Cutting a C₁₂H₁₂ dication with one square into fragments: lower bounds in the Hubbard model

The neutral parent is C₁₂H₁₂, with the SMILES C=CC=CC1=CC(C(=C)C=C)=C1. Its 12 carbons, numbered in that order, have one π orbital each, and the 12 bonds are 1–2–…–9, 10–11, 5–12, 7–12 and 8–10. The Hamiltonian is H = −t Σ hᵢⱼ + U Σ nᵢ↑nᵢ↓, where hᵢⱼ = Σσ (c†ᵢσ cⱼσ + h.c.) hops along a bond. Here t = 1 and U = 4, so energies are in units of t.

We bound E₀, the lowest energy of this finite lattice model with 10 π electrons, using interacting pieces of at most six atoms.

Bounds are rounded outwards (lower ones down, upper ones up, after a tiny safety margin that can shift even round values), unless marked “about”. Gaps and percentages come from the printed numbers.

From above, the best determinant found, with Sᶻ = 1, gives −7.060 and a Lanczos vector of spin 0 over 627,264 determinants gives E₀ ≤ −8.591, with a hopping energy of −11.7. For a lower bound, put xᵢ = nᵢ − 1 and qᵢ = xᵢ²/2. Since Σxᵢ = −2, the on-site terms equal 4Σqᵢ − 4, and any multiple μ(Σxᵢ + 2) can be subtracted. If H is cut into pieces, E₀ is at least the sum of their lowest eigenvalues, each taken over all electron numbers N and spins S (Anderson's bound).

Start with the bonds. Each term is shared equally among those of the 12 pieces that contain it. Here μ = −2.4, which leaves a constant of 0.8. Like pieces share a row.

piece | how many | N, S | energy ≥
−h₁₂ + 4q₁ + 2q₂ + 2.4x₁ + 1.2x₂ | 2 | 1, 1/2 | −1.305
−h₂₃ + 2(q₂ + q₃) + 1.2(x₂ + x₃) | 2 | 2, 0 | −1.237
−h₄₅ + 2q₄ + (4/3)q₅ + 1.2x₄ + 0.8x₅ | 6 | 2, 0 | −1.350
−h₇₈ + (4/3)(q₇ + q₈) + 0.8(x₇ + x₈) | 1 | 2, 0 | −1.442
−h₈₉ + (4/3)q₈ + 4q₉ + 0.8x₈ + 2.4x₉ | 1 | 1, 1/2 | −1.276

So E₀ ≥ 0.8 − 2×1.305 − 2×1.237 − 6×1.350 − 1.442 − 1.276 = −15.102. The pieces' ground states disagree: ⟨q₂⟩ is 0.138 in {2, 3} but 0.225 in {1, 2} (the symmetry-averaged trial state has 0.125). Moving a little of a term to the piece where it contributes the higher energy raises the sum.

The next table tunes the shares, then adds a free-electron piece that spans the whole graph (its minimum is −Σ|one-electron levels|), and then lets overlapping pieces trade terms Sᵢ·Sⱼ, xᵢxⱼ and longer hops that cancel in the sum. Each entry has its own tuned μ. A piece that lies inside a larger one is dropped. A linking piece is a bond that those rings miss, with its neighbours if that makes at most six.

pieces | how many | atoms in each | equal | tuned | free piece | trades | gap/hopping energy | seconds
bonds | 12 | 2 | −15.074 | −14.813 | −11.753 | −11.753 | 27% | 2.7
stars (an atom and its neighbours) | 9 | 3–4 | −10.929 | −10.046 | −9.978 | −9.898 | 11% | 4.7
connected triples | 15 | 3 | −11.881 | −11.227 | −10.577 | −10.332 | 15% | 5.7
squares with linking pieces | 6 | 4–6 | −10.086 | −9.267 | −9.267 | −9.148 | 4.8% | 17
connected sets of four | 18 | 4 | −11.190 | −9.489 | −9.489 | −9.359 | 6.6% | 11
bonds with all their neighbours | 7 | 4–6 | −10.027 | −9.124 | −9.124 | −9.018 | 3.6% | 20

For the bonds with all their neighbours, the three steps remove 63%, 0% and 7% of the equal shares' gap. Without the free piece, the tuned bonds do worse than simply dropping U, which gives about −14.14.

Here is a whole certificate on the bonds with all their neighbours, with the shares from the column “tuned” rounded. Here μ = −1.27, which leaves a constant of −1.46. A piece's slack is its mean in the trial state less its bound.

piece | copies | N, S | energy ≥ | slack
−h₁₂ − 0.87h₂₃ − 0.49h₃₄ + 4q₁ + 3.78q₂ + 2.74q₃ + 0.96q₄ + 1.27x₁ + 1.2x₂ + 0.88x₃ + 0.35x₄ | 1 | 4, 0 | −1.605 | 0.035
−0.13h₂₃ − 0.48h₃₄ − 0.36h₄₅ + 0.22q₂ + 1.2q₃ + 1.85q₄ + 0.46q₅ + 0.07x₂ + 0.37x₃ + 0.41x₄ + 0.14x₅ | 1 | 4, 0 | −0.714 | 0.097
−0.03h₃₄ − 0.04h₄₅ − 0.01(h₅₆ + h₅,₁₂) + 0.06q₃ + 0.16q₄ + 0.09q₅ + 0.01(q₆ + q₁₂) + 0.02x₃ + 0.04x₄ + 0.03x₅ + 0.01(x₆ + x₁₂) | 1 | 3, 1/2 | −0.071 | 0.010
−0.6h₄₅ − 0.75(h₅₆ + h₅,₁₂) − 0.51(h₆₇ + h₇,₁₂) + 1.03q₄ + 3.05q₅ + 2.45(q₆ + q₁₂) + 1.16q₇ + 0.47x₄ + 0.95x₅ + 0.76(x₆ + x₁₂) + 0.51x₇ | 1 | 4, 0 | −1.858 | 0.168
−0.24(h₅₆ + h₅,₁₂) − 0.49(h₆₇ + h₇,₁₂) − 0.32h₇₈ + 0.4q₅ + 1.54(q₆ + q₁₂) + 1.97q₇ + 0.36q₈ + 0.15x₅ + 0.5(x₆ + x₁₂) + 0.66x₇ + 0.19x₈ | 1 | 4, 0 | −1.071 | 0.124
0.01(q₇ + q₈ + q₉) | 1 | 3, 1/2 or 3, 3/2 | −0.001 | 0.005
−0.68h₇₈ − (h₈₉ + h₈,₁₀ + h₁₀,₁₁) + 0.86q₇ + 3.63q₈ + 3.99q₉ + 4(q₁₀ + q₁₁) + 0.1x₇ + 1.08x₈ + 1.27(x₉ + x₁₀ + x₁₁) | 1 | 4, 0 | −2.359 | 0.108

So E₀ ≥ −1.46 − 1.605 − 0.714 − 0.071 − 1.858 − 1.071 − 0.001 − 2.359 = −9.139. The slacks add up to 0.547, which is this certificate's gap up to rounding, and 31% of that lies in the piece on {4, 5, 6, 7, 12}. The best entry in the table of all the cuts gives −9.018 ≤ E₀ ≤ −8.591.